What does it cost to align the spins of Fr²⁹⁺?

The francium ion Fr²⁹⁺ has 58 electrons and a fixed nucleus, with H = Σᵢ(−½∇ᵢ² − 87/rᵢ) + W (continuum, nonrelativistic, atomic units), where W sums 1/rᵢⱼ over 1653 pairs. Bound the lowest energy E(S) at total spin S = 0, 4, 9, 13, 17, 22, 24, 28 and 29, and compare it with the ground state's, E₀.

Bounds, including those on the percentage cost of full polarization, are rounded outwards (lower ones down, upper ones up). Gaps and percentages come from the printed numbers.

The Hartree–Fock determinant [Kr] 4d¹⁰ 4f¹² ³H gives E₀ ≤ −22096. A multiplet of spin S or more has a component with 29 + S electrons up and 29 − S down, which fill levels separately. Without W, shell n holds n² of each at −3784.5/n²:

S | up, by shell | down, by shell | Σ 1/(2n²) | E(S) ≥
0 | 1 + 4 + 9 + 15 | 1 + 4 + 9 + 15 | 63/16 | −29803
4 | 1 + 4 + 9 + 16 + 3 | 1 + 4 + 9 + 11 | 3123/800 | −29548
9 | 1 + 4 + 9 + 16 + 8 | 1 + 4 + 9 + 6 | 1539/400 | −29122
13 | 1 + 4 + 9 + 16 + 12 | 1 + 4 + 9 + 2 | 1521/400 | −28782
17 | 1 + 4 + 9 + 16 + 16 | 1 + 4 + 7 | 1669/450 | −28073
22 | 1 + 4 + 9 + 16 + 21 | 1 + 4 + 2 | 1589/450 | −26727
24 | 1 + 4 + 9 + 16 + 23 | 1 + 4 | 173/50 | −26189
28 | 1 + 4 + 9 + 16 + 25 + 2 | 1 | 109/36 | −22918
29 | 1 + 4 + 9 + 16 + 25 + 3 | 0 | 61/24 | −19238

This already excludes S = 29 for the ground state. Smearing the 58 electrons to Gaussians of width s lowers their repulsion, and their difference from a screening charge (charges q shaped like exp(−r²/a²)) has a positive Coulomb energy. Dropping that square gives Onsager's inequality W ≥ Σᵢu(rᵢ) − D, with u(r) = maxₛ[Σq erf(r/√(a² + s²))/r − 1/(√(2π)s)] and D = ΣΣqq′/√(π(a² + a′²)). That leaves independent electrons, whose lowest levels we add up. In −½∇² − 87/r + u with no condition on the spin, (q, a) = (1.7, 0.017), (5.6, 0.047), (16.2, 0.12), (34.4, 0.32) gives D ≤ 6665.37 and, per electron, the lower bounds 1s² −3347.10, 2s² −604.70, 2p⁶ −586.79, 3s² −174.27, 3p⁶ −165.27, 3d¹⁰ −148.06, 4s² −65.04, 4p⁶ −60.87, 4d¹⁰ −53.02, 4f¹² −42.25, so E₀ ≥ −15777.60 − 6665.37 ≥ −22443.

Refitting the screening for each S, and taking a determinant of that spin, brackets each excitation energy:

S | determinant | E(S) ≤ | E(S) ≥ | E(S) − E₀
0 | [Kr] 4d¹⁰ 4f¹² | −22096 | −22443 | 0 to 347
4 | [Kr] 4d¹⁰ 4f⁹ 5s 5p² | −22067 | −22410 | 0 to 376
9 | [Kr] 4d⁷ 4f⁷ 5s 5p³ 5d⁴ | −21964 | −22296 | 0 to 479
13 | [Ar] 3d¹⁰ 4s² 4p⁴ 4d⁵ 4f⁷ 5s 5p³ 5d⁵ 5f³ | −21827 | −22148 | 0 to 616
17 | [Ar] 3d⁸ 4s 4p³ 4d⁵ 4f⁷ 5s 5p³ 5d⁵ 5f⁷ | −21479 | −21781 | 315 to 964
22 | [Ne] 3s² 3p⁴ 3d⁵ 4s 4p³ 4d⁵ 4f⁷ 5s 5p³ 5d⁵ 5f⁷ 5g⁵ | −20721 | −20990 | 1106 to 1722
24 | [Ne] 3s 3p³ 3d⁵ 4s 4p³ 4d⁵ 4f⁷ 5s 5p³ 5d⁵ 5f⁷ 5g⁷ | −20377 | −20632 | 1464 to 2066
28 | 1s² 2s 2p³ 3s 3p³ 3d⁵ 4s 4p³ 4d⁵ 4f⁷ 5s 5p³ 5d⁵ 5f⁷ 5g⁹ 6s 6p | −17882 | −18078 | 4018 to 4561
29 | 1s 2s 2p³ 3s 3p³ 3d⁵ 4s 4p³ 4d⁵ 4f⁷ 5s 5p³ 5d⁵ 5f⁷ 5g⁹ 6s 6p² | −14455 | −14619 | 7477 to 7988

Here are the certificates for four of these rows. For S = 13, (q, a) = (2.5, 0.02), (8.9, 0.064), (22.8, 0.17), (23.4, 0.49) and D ≤ 6065.72 (the unrounded sum of self-energies near 125, 494, 1220, 446 and cross terms near 374, 376, 135, 1261, 476, 1161). For S = 17, (q, a) = (2.3, 0.019), (8.4, 0.06), (22.2, 0.17), (24.9, 0.52) and D ≤ 5778.06 (the unrounded sum of self-energies near 111, 469, 1157, 476 and cross terms near 346, 337, 124, 1167, 451, 1140). For S = 24, (q, a) = (2.2, 0.019), (8.6, 0.061), (15.6, 0.18), (31.4, 0.5) and D ≤ 5056.83 (the unrounded sum of self-energies near 102, 484, 539, 787 and cross terms near 334, 214, 156, 797, 605, 1040). For S = 29, (q, a) = (2, 0.029), (7, 0.085), (17.1, 0.22), (31.4, 0.52) and D ≤ 4174.00 (the unrounded sum of self-energies near 55.0, 230, 530, 756 and cross terms near 176, 174, 136, 573, 471, 1073). Lower bounds on the filled levels:

subshell | S = 13 | S = 17 | S = 24 | S = 29
1s | 1↑ 1↓ −3361.68 | 1↑ 1↓ −3370.97 | 1↑ 1↓ −3406.00 | 1↑ −3501.66
2s | 1↑ 1↓ −618.46 | 1↑ 1↓ −627.91 | 1↑ 1↓ −656.27 | 1↑ −704.89
2p | 3↑ 3↓ −600.70 | 3↑ 3↓ −610.32 | 3↑ 3↓ −640.01 | 3↑ −695.88
3s | 1↑ 1↓ −186.65 | 1↑ 1↓ −193.03 | 1↑ −210.35 | 1↑ −230.23
3p | 3↑ 3↓ −177.80 | 3↑ 3↓ −184.46 | 3↑ −202.76 | 3↑ −224.78
3d | 5↑ 5↓ −160.90 | 5↑ 3↓ −168.34 | 5↑ −188.95 | 5↑ −214.00
4s | 1↑ 1↓ −73.55 | 1↑ −76.62 | 1↑ −83.46 | 1↑ −91.11
4p | 3↑ 1↓ −69.44 | 3↑ −72.58 | 3↑ −79.71 | 3↑ −87.97
4d | 5↑ −61.77 | 5↑ −65.11 | 5↑ −72.92 | 5↑ −81.82
4f | 7↑ −51.59 | 7↑ −55.24 | 7↑ −64.23 | 7↑ −73.05
5s | 1↑ −36.31 | 1↑ −37.38 | 1↑ −39.62 | 1↑ −42.65
5p | 3↑ −34.40 | 3↑ −35.47 | 3↑ −37.75 | 3↑ −40.95
5d | 5↑ −30.92 | 5↑ −32.00 | 5↑ −34.38 | 5↑ −37.65
5f | 3↑ −26.53 | 7↑ −27.61 | 7↑ −30.03 | 7↑ −33.00
5g | empty | empty | 7↑ −24.97 | 9↑ −27.18
6s | empty | empty | empty | 1↑ −24.29
6p | empty | empty | empty | 2↑ −23.40

So E(13) ≥ −16082.12 − 6065.72 ≥ −22148, E(17) ≥ −16002.87 − 5778.06 ≥ −21781, E(24) ≥ −15574.55 − 5056.83 ≥ −20632 and E(29) ≥ −10444.69 − 4174.00 ≥ −14619. As −21781 > −22096, every ground state of Fr²⁹⁺ has S ≤ 16. S = 13 is not excluded: its determinant is 269 above the best one, but its gap is 321. Between neighbouring rows the bounds prove E(13) < E(17), E(17) < E(22), E(22) < E(24), E(24) < E(28) and E(28) < E(29).

Each gap, split by evaluating the steps in the determinant, against its exchange energy X (uncertified):

S | gap | smearing loss | dropped square | the rest | X | gap/X
0 | 347 | 152 | 192 | 3 | 363 | 0.96
4 | 343 | 150 | 190 | 3 | 359 | 0.96
9 | 332 | 144 | 185 | 3 | 354 | 0.94
13 | 321 | 139 | 179 | 3 | 352 | 0.91
17 | 302 | 130 | 170 | 2 | 346 | 0.87
22 | 269 | 114 | 153 | 2 | 335 | 0.80
24 | 255 | 107 | 145 | 3 | 334 | 0.76
28 | 196 | 79 | 115 | 2 | 309 | 0.63
29 | 164 | 61 | 101 | 2 | 287 | 0.57

From S = 0 to 29 the antiparallel pairs, which no Fermi hole keeps apart, go from 841 to 0, and the smearing loss from 42% to 21% of X. Full polarization costs between 33.8% and 35.6% of the total binding energy.